A lower bound worked in full for BrCO with O–C–Br at 105°, (3e, 3o)

The model geometry is Cs, with these bond lengths in Å: C–O 1.15; C–Br 2.00. Angle: Br–C–O 130°. From there the angle O–C–Br is set to 105°. H is the Coulomb Hamiltonian of 3 electrons in the 3 natural orbitals of a ²A′ CASSCF/cc-pVDZ solution, with 23 inner orbitals (18 a′, 5 a″) kept full.

Orbitals (Cs labels; main atomic weights):
1 (a″): π(C–O); O 2p 68%, C 2p 30%
2 (a′): mixed; Br 4p 33%, C 2p 29%, C 2s 21%
3 (a″): π*(C–O); C 2p 63%, O 2p 30%

With E_pq = Σ_σ a†_pσ a_qσ, and leaving out the constant energy of the nuclei and inner orbitals, H = Σ h_pq E_pq + ½ Σ (pq|rs)(E_pq E_rs − δ_qr E_ps). The integrals below, rounded to whole millihartrees (mEh), define this finite model, whose lower bounds say nothing about the continuum. Those not related to them by permutation symmetry are zero.
h₁₁ = −1605, h₂₂ = −1137, h₃₃ = −1097, h₁₃ = 118
(11|11) = 619, (22|22) = 405, (33|33) = 603, (11|22) = 365, (11|33) = 584, (22|33) = 400
(12|12) = 11, (13|13) = 178, (23|23) = 23
(11|13) = −123, (12|23) = 8, (13|22) = 21, (13|33) = −66

Enclose its lowest doublet energy E by a trial state and a certificate short enough to check.

Energy bounds are rounded outwards (lower ones down, upper ones up), and floors on eigenvalues and the certificate's constant are rounded down. Gaps come from the printed energies.

The determinant Φ with occupations |210⟩ has E₀ = 2h₁₁ + h₂₂ + (11|11) + 2(11|22) − (12|12) = −3009. These orthogonal functions have its spin:
E₃₁²Φ/2, with coupling to Φ (13|13) = 178, lies −2h₁₁ + 2h₃₃ − (11|11) + (33|33) − 2(11|22) + 2(22|33) + (12|12) − (23|23) = 1058 above it
On Φ and these, H − E₀ has the lower triangle [0; 178, 1058]. The coefficients 1, −0.16 give E ≤ −3009 − 29.8752/1.0256 ≤ −3038.12. Full CI, which is numerically exact, gives E ≤ −3038.471, so the correlation energy E₀ − E is 29.471 mEh.

On 3 electrons, H is a sum over pairs of K = (h + h′)/2 + v, where h and h′ act on the pair's two electrons and v is their repulsion. A doublet has on average 1.5 singlet and 1.5 triplet pairs. Each costs at least K's lowest eigenvalue for its spin (the D condition). The normalized pair 11 has 2×(−1605)/2 + 619 = −986.0, and 12 has (−1605 − 1137)/2 + 365 ± 11. Here are K's blocks, as rounded lower triangles, each with a floor on its eigenvalues that was proved by exact elimination.
Singlet 11, 13, 22, 33: [−986.0; −90.5, −589.0; 11.0, 11.3, −732.0; 178.0, −9.9, 23.0, −494.0] ≥ −1058.6
Singlet 12, 23: [−995.0; 88.0, −694.0] ≥ −1018.9
Triplet 12, 23: [−1017.0; −72.0, −740.0] ≥ −1034.6
Triplet 13: −945.0
So E ≥ −1.5×1058.6 − 1.5×1034.6 = −3139.8, a gap of 344% of the correlation energy.

Holes give the Q condition. The full shell has the Fock elements F₁₁ = −1605 + 619 + 2×365 − 11 + 2×584 − 178 = 723, F₂₂ = −1137 + 405 + 2×365 − 11 + 2×400 − 23 = 764, F₃₃ = −1097 + 603 + 2×584 − 178 + 2×400 − 23 = 1273 and F₁₃ = −37, and the energy tr(h + F) = −1079. Its 3 holes have −F for h and the same repulsion, and form 1.5 singlet and 1.5 triplet pairs.
Singlet 11, 13, 22, 33: [−104.0; −147.8, −236.0; 11.0, 11.3, −359.0; 178.0, −67.2, 23.0, −670.0] ≥ −723.7
Singlet 12, 23: [−367.5; 47.5, −595.5] ≥ −605.0
Triplet 12, 23: [−389.5; −31.5, −641.5] ≥ −645.4
Triplet 13: −592.0
So E ≥ −1079 − 1.5×723.7 − 1.5×645.4 ≥ −3132.7, a gap of 320%.

Subtracting squares first does better. Let γ_pq = ⟨E_pq⟩ and Γ_pq,rs = Σ_στ ⟨a†_pσ a†_qτ a_sτ a_rσ⟩ = Γ_qp,sr = Γ_rs,pq in a real state, so that ⟨H⟩ = Σ h_pq γ_pq + ½ Σ (pr|qs) Γ_pq,rs. ‖B‖² is ⟨B†B⟩ summed over any spin components, P†_pq = a†_p↑a†_q↓ + a†_q↑a†_p↓ (one term if p = q), and σ_pq = a†_p σ a_q with Pauli's matrices.
s₁ = ‖P†₁₃ − 0.71P†₁₁ − 0.12P†₃₃‖² = 2.5185 − 1.5041γ₁₁ − 1.0144γ₃₃ + 1.66γ₁₃ + 0.25205Γ₁₁,₁₁ + Γ₁₃,₁₃ + Γ₁₃,₃₁ + 0.0072Γ₃₃,₃₃ − 1.42Γ₁₁,₁₃ + 0.0852Γ₁₁,₃₃ − 0.24Γ₁₃,₃₃
s₂ = ‖P†₂₂ + 0.08P†₁₁‖² = 1.0064 − 0.0064γ₁₁ − γ₂₂ + 0.0032Γ₁₁,₁₁ + 0.5Γ₂₂,₂₂ + 0.08Γ₁₁,₂₂
s₃ = ‖σ₁₃ − 0.17σ₃₁ − 0.03σ₂₂‖² = 0.0867γ₁₁ + 0.0027γ₂₂ + 3γ₃₃ − 2.0578Γ₁₃,₁₃ − 1.0289Γ₁₃,₃₁ − 0.0027Γ₂₂,₂₂ + 1.02Γ₁₁,₃₃ + 0.0996Γ₁₂,₂₃ + 0.0498Γ₁₂,₃₂
s₄ = ‖P†₁₁ + 0.73P†₁₃ + 0.17P†₃₃‖² = 2.0947 − 1.5329γ₁₁ − 0.5618γ₃₃ − 1.7082γ₁₃ + 0.5Γ₁₁,₁₁ + 0.5329Γ₁₃,₁₃ + 0.5329Γ₁₃,₃₁ + 0.01445Γ₃₃,₃₃ + 1.46Γ₁₁,₁₃ + 0.17Γ₁₁,₃₃ + 0.2482Γ₁₃,₃₃

In ⟨H⟩ − 215.9s₁ − 94.3s₂ − 139.2s₃ − 32.6s₄, these coefficients change:
constant: −2.5185×215.9 − 1.0064×94.3 − 2.0947×32.6 ≥ −706.94
γ₁₁: −1605 + 1.5041×215.9 + 0.0064×94.3 − 0.0867×139.2 + 1.5329×32.6 ≈ −1241.76
γ₂₂: −1137 + 94.3 − 0.0027×139.2 ≈ −1043.08
γ₃₃: −1097 + 1.0144×215.9 − 3×139.2 + 0.5618×32.6 ≈ −1277.28
γ₁₃: 236 − 1.66×215.9 + 1.7082×32.6 ≈ −66.71
Γ₁₁,₁₁: 309.5 − 0.25205×215.9 − 0.0032×94.3 − 0.5×32.6 ≈ 238.48
Γ₁₃,₁₃: 584 − 215.9 + 2.0578×139.2 − 0.5329×32.6 ≈ 637.17
Γ₁₃,₃₁: 178 − 215.9 + 1.0289×139.2 − 0.5329×32.6 ≈ 87.95
Γ₂₂,₂₂: 202.5 − 0.5×94.3 + 0.0027×139.2 ≈ 155.73
Γ₃₃,₃₃: 301.5 − 0.0072×215.9 − 0.01445×32.6 ≈ 299.47
Γ₁₁,₁₃: −246 + 1.42×215.9 − 1.46×32.6 ≈ 12.98
Γ₁₁,₂₂: 11 − 0.08×94.3 ≈ 3.46
Γ₁₁,₃₃: 178 − 0.0852×215.9 − 1.02×139.2 − 0.17×32.6 ≈ 12.08
Γ₁₂,₂₃: 16 − 0.0996×139.2 ≈ 2.14
Γ₁₂,₃₂: 42 − 0.0498×139.2 ≈ 35.07
Γ₁₃,₃₃: −132 + 0.24×215.9 − 0.2482×32.6 ≈ −88.28
Sharing each, unrounded, among its equal moments gives new integrals, and a new K.
Singlet 11, 13, 22, 33: [−764.80; −14.40, −534.39; 3.46, 11.31, −731.62; 12.08, −86.00, 23.00, −678.33] ≥ −766.54
Singlet 12, 23: [−766.42; 1.93, −737.18] ≥ −766.55
Triplet 12, 23: [−788.42; 0.21, −783.18] ≥ −788.43
Triplet 13: at least −710.30
So E ≥ −706.94 − 1.5×766.55 − 1.5×788.43 = −3039.41, a gap of 3.2%, and with the short trial state −3039.41 ≤ E ≤ −3038.12.

What each square buys, with the weights optimized afresh each time:
square | E ≥ with those up to it | E ≥ with all but it
s₁ | −3062.6 | −3129.9
s₂ | −3061.6 | −3062.6
s₃ | −3039.6 | −3056.7
s₄ | −3039.4 | −3039.6

A semidefinite program over all squares of aa, a†a† and a†a (DQG) certifies −3038.693 (a gap of 0.75%, in 0.01 s). Adding T1 and T2′, the sums of two squares of cubic operators whose three-electron terms cancel, gives −3038.472 (exact but for rounding).